Lower bounds from spin-reflection positivity for a C₁₂H₁₂ hydrocarbon with one hexagon in the Pariser–Parr–Pople model

The molecule is C₁₂H₁₂, with the SMILES C=CC=C(C=C)c1ccccc1. Its 12 carbons, numbered in that order, have one π orbital each, and the 12 bonds are 1–2–3–4–5–6, 7–8–9–10–11–12, 4–7 and 7–12. The Hamiltonian is H = −Σ tᵢⱼhᵢⱼ + U Σ nᵢ↑nᵢ↓ + Σ Vᵢⱼ(nᵢ − 1)(nⱼ − 1), where hᵢⱼ = Σσ (c†ᵢσ cⱼσ + h.c.) hops along a bond. The hopping tᵢⱼ is 2.6 eV on 1–2, 3–4 and 5–6, 2.2 eV on 2–3, 4–5 and 4–7, and 2.4 eV on the other bonds, with U = 11.26 eV. The geometry is idealized as flat, with bonds of 1.4 Å, regular rings, radial bonds from the rings and 120° angles in the chains; 1–2–3–4, 2–3–4–7, 7–4–5–6 and 3–4–7–8 are trans. The last sum has each pair of atoms once. At r Å apart, Vᵢⱼ is Ohno's form U/√(1 + (Ur/14.4)²) rounded to 0.01 eV, which at the shortest distances gives 7.59 eV at 1.40 Å, 5.25 eV at 2.425 Å and 4.68 eV at 2.80 Å.

E(M) is the lowest energy of this finite lattice model with 12 π electrons and Sᶻ = M, that is, with total spin at least M. We certify these energies and the spin gap.

Bounds are rounded outwards (lower ones down, upper ones up), unless marked ≈. Differences and percentages come from the printed numbers, and errors marked < are rounded up.

Atoms 1, 3, 5, 7, 9 and 11 form one sublattice, against six in the other, and we start from half the difference, M = 0. Exchange particles and holes for the down spins, with a sign on one sublattice. A state becomes a 924×924 matrix W, indexed by the occupations a of six up electrons and b of six down holes. H acts as L(W) = TW + WT + D∘W, where T is the spinless hopping, ∘ multiplies entries, and D(a, b) = ½Σᵢⱼ Vᵢⱼ(aᵢ − bᵢ)(aⱼ − bⱼ) with Vᵢᵢ = 11.26 eV. Moving one electron from atom 1 to 2 costs D = 11.26 − 7.59 = 3.67 eV. The matrix V has no eigenvalue below 1.67 eV, so the cross term −a·Vb is minus a Gram matrix.

Replacing a Hermitian W by |W| can't raise that term and changes no other, so some lowest state has W₀ ⪰ 0 (Lieb). If W ≻ 0 and L(W) ⪰ eW, then E(0) tr(W₀W) = tr(W₀L(W)) ≥ e tr(W₀W). This matrix form of Barta's bound needs only 924×924 factorizations for 853,776 amplitudes. The Hückel levels are ±5.3021, ±4.2621, ±3.1405, ±2.4763, ±2.4000 and ±1.1521 eV. W = 1 has L(W) = 2T, so the lowest six give e ≈ 2×(−18.7331) = −37.4662 eV. The best determinant found gives −25.37755 eV and a converged Lanczos vector −27.14167 eV. Errors below are measured from the latter, as shares of the correlation energy between the two, 1.76412 eV.

The matrix exp(−βT) is a projected spin-density-wave state, and multiplying its entries by exp(−gD), a Jastrow factor, keeps it positive (β and g are in 1/eV). With tr W² = 1 and δ = 10⁻⁷ added to the diagonal, the largest e and the Rayleigh quotient bracket E(0) (a dash is below −100):

β | g = 0 | g = 0.02 | g = 0.05 | g = 0.07 | g = 0.1
0.3 | [−35.2, −23.8] | [−29.6, −23.5] | [−29.0, −22.7] | [−29.3, −22.1] | [−29.8, −21.0]
0.5 | [–, −25.7] | [−74, −26.0] | [−30.7, −26.1] | [−27.99, −25.9] | [−28.7, −25.4]
0.7 | [–, −25.7] | [–, −26.34] | [−47, −26.80] | [−30.0, −26.87] | [−28.7, −26.68]
1.5 | [–, −25.3] | [–, −26.0] | [−83, −26.73] | [−67, −26.96] | [−53, −27.00]
3 | [–, −25.2] | [–, −25.9] | [–, −26.69] | [–, −26.93] | [–, −26.98]
10 | [–, −25.2] | [–, −25.9] | [–, −26.69] | [–, −26.93] | [–, −26.98]

The best lower bound here, at β = 0.5 and g = 0.07, errs by 48%, and the best upper bound, at β = 1.5 and g = 0.1, by 8.0%. The latter state's own lower bound is worse than that of W = 1. Lanczos vectors grown from W = 1 needn't be positive, so δ is tuned for their lower bounds.

steps | least eigenvalue of W | δ | E(0) ≥ | error | E(0) ≤ | error
4 | −0.05 | 0.1 | −32.14 | 283% | −20.298 | 388%
8 | −0.02 | 0.1 | −28.39 | 71% | −26.495 | 37%
12 | −0.003 | 0.03 | −29.95 | 159% | −27.120 | 1.2%
16 | −9×10⁻⁴ | 0.03 | −30.12 | 169% | −27.14086 | 0.046%
24 | −6×10⁻⁶ | 10⁻⁴ | −27.33 | 11% | −27.14167 | <0.0006%

After 82 Lanczos steps, W's eigenvalues begin 0.930, 0.193, 0.155, 0.137 and 0.106, and 60 of the 924 are below 10⁻⁷. With δ = 10⁻⁹ it proves −27.14169 ≤ E(0) ≤ −27.14167 eV, in 7.4 s. Other sectors go the same way.

M | size of W | free electrons | E(M) ≥ | E(M) ≤ | E(M) − E(M − 1)
0 | 924 | −37.4662 | −27.1417 | −27.1416 | –
1 | 792 | −35.1620 | −25.1139 | −25.1138 | [2.0277, 2.0279]
2 | 495 | −30.3620 | −21.5219 | −21.5218 | [3.5919, 3.5921]
3 | 220 | −25.4094 | −17.3890 | −17.3889 | [4.1328, 4.1330]
4 | 66 | −19.1284 | −12.8533 | −12.8532 | [4.5356, 4.5358]
5 | 12 | −10.6042 | −7.0618 | −7.0617 | [5.7914, 5.7916]
6 | 1 | 0.0000 | 0.0000 | 0.0000 | [7.0617, 7.0618]

So the ground state is a singlet, and the lowest state of higher spin is 2.0277 to 2.0279 eV above it, against 2.3042 eV for free electrons.